Ground-state bootstrap of a soft mode with two components

On the whole of ℝ², with ħ = 1, H = ½(p_x² + p_y²) + V and
  V = −(x² + y²) + 0.1(x² + y²)² + 0.5(x² + y²)³ + x².
Bound the ground energy E₀ on both sides.

Bounds, including derived ones, are rounded outwards (lower ones down, upper ones up). Widths, growth factors and percentages come from the printed numbers, and keep two significant digits.

Expanded, V = 0.5x⁶ + 1.5x⁴y² + 1.5x²y⁴ + 0.5y⁶ + 0.1x⁴ + 0.2x²y² + 0.1y⁴ − y². The ground state is invariant under y → −y and x → −x. The partial derivatives of V are
  V_x = 3x⁵ + 6x³y² + 3xy⁴ + 0.4x³ + 0.4xy²
  V_y = 3x⁴y + 6x²y³ + 3y⁵ + 0.4x²y + 0.4y³ − 2y
Stationarity, ⟨[H, O]⟩ = 0, gives
  O = xp_x: ⟨p_x²⟩ = 3⟨x⁶⟩ + 6⟨x⁴y²⟩ + 3⟨x²y⁴⟩ + 0.4⟨x⁴⟩ + 0.4⟨x²y²⟩
  O = yp_y: ⟨p_y²⟩ = 3⟨x⁴y²⟩ + 6⟨x²y⁴⟩ + 3⟨y⁶⟩ + 0.4⟨x²y²⟩ + 0.4⟨y⁴⟩ − 2⟨y²⟩
So E₀ = ⟨ε⟩, with ε = 2x⁶ + 6x⁴y² + 6x²y⁴ + 2y⁶ + 0.3x⁴ + 0.6x²y² + 0.3y⁴ − 2y².

Every state has ⟨O†O⟩ ≥ 0, and the ground state also has ⟨O†[H, O]⟩ ≥ 0, as O cannot lower its energy. For O = ∂_x + W, with a polynomial W, these are ⟨P⟩ ≥ 0 and ⟨N⟩ ≥ 0, where
  P = xV_x + W² − W_x, N = ½V_xx − 2WV_x + 0.5|∇W|², and likewise in the other variables.

From below:
  O = ∂_x + 1.4x + 0.57x³ + 0.46xy²: P₁ = 3.3249x⁶ + 6.5244x⁴y² + 3.2116x²y⁴ + 1.996x⁴ + 1.688x²y² + 0.25x² − 0.46y² − 1.4
  O = ∂_y + 0.63y + 0.95x²y + 0.81y³: P₂ = 3.9025x⁴y² + 7.539x²y⁴ + 3.6561y⁶ + 1.597x²y² + 1.4206y⁴ − 0.95x² − 4.0331y² − 0.63
  ε − 0.5P₁ − 0.5P₂ = 0.33755x⁶ + 0.78655x⁴y² + 0.6247x²y⁴ + 0.17195y⁶ − 0.698x⁴ − 1.0425x²y² − 0.4103y⁴ + 0.35x² + 0.24655y² + 1.015
This equals 1.002 + Σ vᵀGv, where the positive pivots of G's Gaussian elimination show that it is a sum of squares:
  v = (x², 1), G = [0.0112, −0.0113; −0.0113, 0.013], pivots ≈ 0.011, 0.0016
  v = (xy², x³, x), G = [0.2523, 0.281425, −0.29595; 0.281425, 0.33755, −0.3546; −0.29595, −0.3546, 0.3726], pivots ≈ 0.25, 0.024, 8.3×10⁻⁵
  v = (y³, x²y, y), G = [0.17195, 0.1862, −0.20515; 0.1862, 0.2237, −0.2253; −0.20515, −0.2253, 0.24655], pivots ≈ 0.17, 0.022, 0.0013
Hence E₀ ≥ 1.002.

From above:
  O = ∂_x + 3.2x: N₃ = −19.2x⁶ − 38.4x⁴y² − 19.2x²y⁴ + 4.94x⁴ + 6.44x²y² + 1.5y⁴ + 0.6x² + 0.2y² + 5.12
  O = ∂_y + 3.2y: N₄ = −19.2x⁴y² − 38.4x²y⁴ − 19.2y⁶ + 1.5x⁴ + 6.44x²y² + 4.94y⁴ + 0.2x² + 13.4y² + 4.12
  −ε − 0.15N₃ − 0.14N₄ = 0.88x⁶ + 2.448x⁴y² + 2.256x²y⁴ + 0.688y⁶ − 1.251x⁴ − 2.4676x²y² − 1.2166y⁴ − 0.118x² + 0.094y² − 1.3448
This equals −1.86 + Σ vᵀGv:
  v = (y², x², 1), G = [0.3754, 0.4242, −0.423; 0.4242, 0.501, −0.496; −0.423, −0.496, 0.5152], pivots ≈ 0.38, 0.022, 0.024
  v = (xy², x³, x), G = [0.7, 0.726, −0.728; 0.726, 0.88, −0.876; −0.728, −0.876, 0.874], pivots ≈ 0.70, 0.13, 0.0017
  v = (y³, x²y, y), G = [0.688, 0.778, −0.796; 0.778, 0.996, −0.93; −0.796, −0.93, 0.94], pivots ≈ 0.69, 0.12, 0.011
Hence E₀ ≤ 1.86.

Give weight 1 to x and y and weight 3 to each momentum. Both conditions, for all O up to a total weight, and stationarity, for products of two such O, form a semidefinite program in the moments. Its least and greatest ⟨H⟩ bound E₀, and its duals are checked exactly. The width between the bounds is relative to the zero-point energy, E₀ − min V ≈ 1.55.

constraints | free moments | lower | upper | width | seconds
⟨V⟩ with position moments only | 9 | −0.4829 | none | — | 0.02
weight 3, without ⟨O†[H, O]⟩ ≥ 0 | 9 | 1.013 | none | — | 0.03
weight 3 (12 operators) | 12 | 1.013 | 1.55 | 0.35 | 0.06
weight 4 (21 operators) | 21 | 1.047 | 1.0745 | 0.018 | 0.1
weight 5 (33 operators) | 31 | 1.06439 | 1.0660 | 0.0010 | 0.2
weight 6 (51 operators) | 42 | 1.064890 | 1.064942 | 3.4×10⁻⁵ | 0.3
weight 7 (75 operators) | 57 | 1.06491748 | 1.06491751 | 1.9×10⁻⁸ | 0.7

Trial states give E₀ ≤ 1.087 (Hartree product) and E₀ ≤ 1.06491750 (44 oscillator states a variable). The bootstrap's upper bound passes the first at weight 4.

With constraints left out at weight 5, each bound's distance from the opposite end of the best interval, [1.06491748, 1.06491750], grows by the factor in brackets:

restriction | lower | upper
momenta appear in no product | 1.0589 (×11) | 1.54 (×440)
⟨O†O⟩ only without momenta | 0.48 (×1100) | 1.19 (×120)
⟨O†[H, O]⟩ ≥ 0 only to weight 4, stationarity kept | 1.06433 (×1.1) | 1.0744 (×8.8)
⟨O†O⟩ only to weight 4 | 1.054 (×21) | 1.0691 (×3.9)
no O of weight 5 acts on x | 1.052 (×24) | 1.0741 (×8.5)

The same constraints bound other means. The further columns are uncertified.

mean of | certified at weight 5 | a loose optimum at weight 3, without ⟨O†[H, O]⟩ ≥ 0 | Hartree product state
x² | [0.25150, 0.25240] | 0.25 | 0.24
y² | [0.3227, 0.3239] | 0.31 | 0.31
x²y² | [0.07057, 0.07108] | 0.078 | 0.077
x⁴ | [0.1704, 0.1715] | 0.19 | 0.16
p_x² | [1.0363, 1.0376] | 0.98 | 1.05

O = y − 0.1x²y − 0.12y³ has zero mean, ⟨O[H, O]⟩ ≤ 0.3805 and ⟨O²⟩ ≥ 0.2518, so E₁ − E₀ ≤ 1.512 (diagonalization gives 1.505). A Gaussian with variances 0.23 and 0.27 gives E₀ ≤ 1.166, above the best upper bound by 6.5% of the zero-point energy. The harmonic approximation min V + ½Σω, with min V ≈ −0.483 and ω ≈ 1.41, 2.72, gives 1.582, which is provably too high.